Periodic minorants for the fluxonium potential 0.25φ² − 4 cos φ + 0.4 cos 2φ

A Josephson junction shunted by an inductor, at zero flux, has H = 4n² + V in units of its charging energy, with V = 0.25φ² − 4 cos φ + 0.4 cos 2φ. Here n = −i d/dφ, and φ runs over the whole line. Bound the two lowest levels, E₀ and E₁.

Bounds, including those on π² and E₁ − E₀, are rounded outwards (lower ones down, upper ones up). Gaps come from the printed numbers.

Replacing the cosines by −4.4 leaves an oscillator of frequency 2, so E₀ ≥ −3.40 and E₁ ≥ −1.40. To do better, take a whole number M, put z = cos(φ/M), and keep the first J of the positive terms in φ² = M²[2(1 − z) + (1/3)(1 − z)² + (4/45)(1 − z)³ + …], for |φ| ≤ πM. Neumann cuts at ±πM only lower the levels, so in each parity the lesser of the inner level and the least V outside is a lower bound. With M = 3, V > 17.65 outside, as π² > 9.8, and J = 1 gives V ≥ 12.8z⁶ − 19.2z⁴ − 16z³ + 7.2z² + 7.5z + 4.1 inside. The inner problem's lowest even and odd states ψ have the sign of a factor G, so μₜ = ∫zᵗGψ dφ are moments of a positive measure (Handy and Bessis). Write (H − E)Gh(z) = GR, with primes for d/dz. Then ∫GRψ dφ = 0 is their recursion.
For E₀, with G = 1 and μ₀ = 1:
  R = ((4/9)z² − 4/9)h″ + (4/9)zh′ + (12.8z⁶ − 19.2z⁴ − 16z³ + 7.2z² + 7.5z + 4.1 − E)h
  12.8μₜ₊₆ − 19.2μₜ₊₄ − 16μₜ₊₃ + 7.2μₜ₊₂ + 7.5μₜ₊₁ + [(1/90)(40t² + 369) − E]μₜ − (4/9)t(t − 1)μₜ₋₂ = 0
  μ₆ = (−41 + 10E − 75μ₁ − 72μ₂ + 160μ₃ + 192μ₄)/128
  μ₇ = (−409μ₁ + 90Eμ₁ − 675μ₂ − 648μ₃ + 1440μ₄ + 1728μ₅)/1152
  μ₈ = (−947 + 270E − 2025μ₁ − 3002μ₂ + 180Eμ₂ + 2970μ₃ + 3888μ₄ + 2880μ₅)/2304
At E = −1.19,
  h = z⁶ − z⁴ + 0.7z³ + 0.4z² − 0.425z + 0.1492
  h′ = 6z⁵ − 4z³ + 2.1z² + 0.8z − 0.425
  h″ = 30z⁴ − 12z² + 4.2z + 0.8
  R = 12.8z¹² − 32z¹⁰ − 7.04z⁹ + 31.52z⁸ + 4.62z⁷ − 2.88024z⁶ − 0.7z⁵ − (384443/28125)z⁴ + 4.0558z³ + (2721233/450000)z² − (114653/36000)z + 975853/2250000
R is positive for −1 < z < 1, with minimum 3.5×10⁻⁴ at z ≈ 0.987. As h > 0 too, the local energy E + R/h exceeds E, and E₀ > −1.19 (Barta).
For E₁, with G = sin(φ/6) and μ₀ = 1:
  R = ((4/9)z² − 4/9)h″ + ((8/9)z + 4/9)h′ + (12.8z⁶ − 19.2z⁴ − 16z³ + 7.2z² + 7.5z + 379/90 − E)h
  12.8μₜ₊₆ − 19.2μₜ₊₄ − 16μₜ₊₃ + 7.2μₜ₊₂ + 7.5μₜ₊₁ + [(1/90)(40t² + 40t + 379) − E]μₜ + (4/9)tμₜ₋₁ − (4/9)t(t − 1)μₜ₋₂ = 0
  μ₆ = (−379 + 90E − 675μ₁ − 648μ₂ + 1440μ₃ + 1728μ₄)/1152
  μ₇ = (−40 − 459μ₁ + 90Eμ₁ − 675μ₂ − 648μ₃ + 1440μ₄ + 1728μ₅)/1152
  μ₈ = (−977 + 270E − 2185μ₁ − 3182μ₂ + 180Eμ₂ + 2970μ₃ + 3888μ₄ + 2880μ₅)/2304
At E = 3.43,
  h = z⁸ + 2z⁷ + z⁶ + 0.2z⁵ + z⁴ + 1.11z³ + 0.295z² + 0.217z + 0.255
  h′ = 8z⁷ + 14z⁶ + 6z⁵ + z⁴ + 4z³ + 3.33z² + 0.59z + 0.217
  h″ = 56z⁶ + 84z⁵ + 30z⁴ + 4z³ + 12z² + 6.66z + 0.59
  R = 12.8z¹⁴ + 25.6z¹³ − 6.4z¹² − 51.84z¹¹ − 31.2z¹⁰ + 16.268z⁹ + (163607/4500)z⁸ + (164819/5625)z⁷ − (9611/900)z⁶ − (567859/22500)z⁵ − (10241/9000)z⁴ + (97229/15000)z³ + (112907/180000)z² − (380599/900000)z + 6013/180000
R is positive for −1 < z < 1, with minimum 0.0019 at z ≈ 0.126. Also h > 0, so E₁ > 3.43.

The table has the best bounds found for other M and J too, each with an exactly checked h. Diagonalization guides the choice of M, E and the highest moment, and the times leave out the lower orders run first. The gap is from E₀'s lower bound to its best upper bound, which is given below, relative to E₁ − E₀ ≈ 4.68.

M | J | highest moment in either parity | E₀ ≥ | E₁ ≥ | gap | seconds
3 | 1 | 20 | −1.1620 | 3.460 | 0.0011 | 0.4
3 | 2 | 24 | −1.15700 | 3.5113 | 8.1×10⁻⁵ | 0.6
4 | 1 | 32 | −1.1597 | 3.490 | 6.6×10⁻⁴ | 1
4 | 3 | 32 | −1.1566304 | 3.51909 | 2.1×10⁻⁶ | 1
5 | 4 | 40 | −1.15662105 | 3.519518 | 5.7×10⁻⁸ | 3
6 | 8 | 48 | −1.1566207900 | 3.51954043 | 1.6×10⁻⁹ | 6

For M = 4 and J = 3 the potential is (2304z⁸ − 4608z⁶ + 1440z⁴ − 16z³ + 972z² − 528z + 274)/45. Moments up to z⁸, z¹², z¹⁶, z²⁰, z²⁴ and z³² give E₀ ≥ −3.7, −1.53, −1.170, −1.1602, −1.156699 and −1.1566304.

From above, a Gaussian of variance v, and φ times it, have the energies
  1/v + 0.25v − 4 exp(−0.5v) + 0.4 exp(−2v)
  3/v + 0.75v − 4(1 − v) exp(−0.5v) + 0.4(1 − 4v) exp(−2v)

oscillator states of each parity | v | E₀ ≤ | E₁ ≤
1 | 1 | −1.121 | 3.588
4 | 1 | −1.156595 | 3.5236
12 | 1 | −1.1566207827 | 3.51954091
45 | 0.8 | −1.1566207827 | 3.51954091

So the best bounds put the transition energy E₁ − E₀ in [4.676161212, 4.676161700].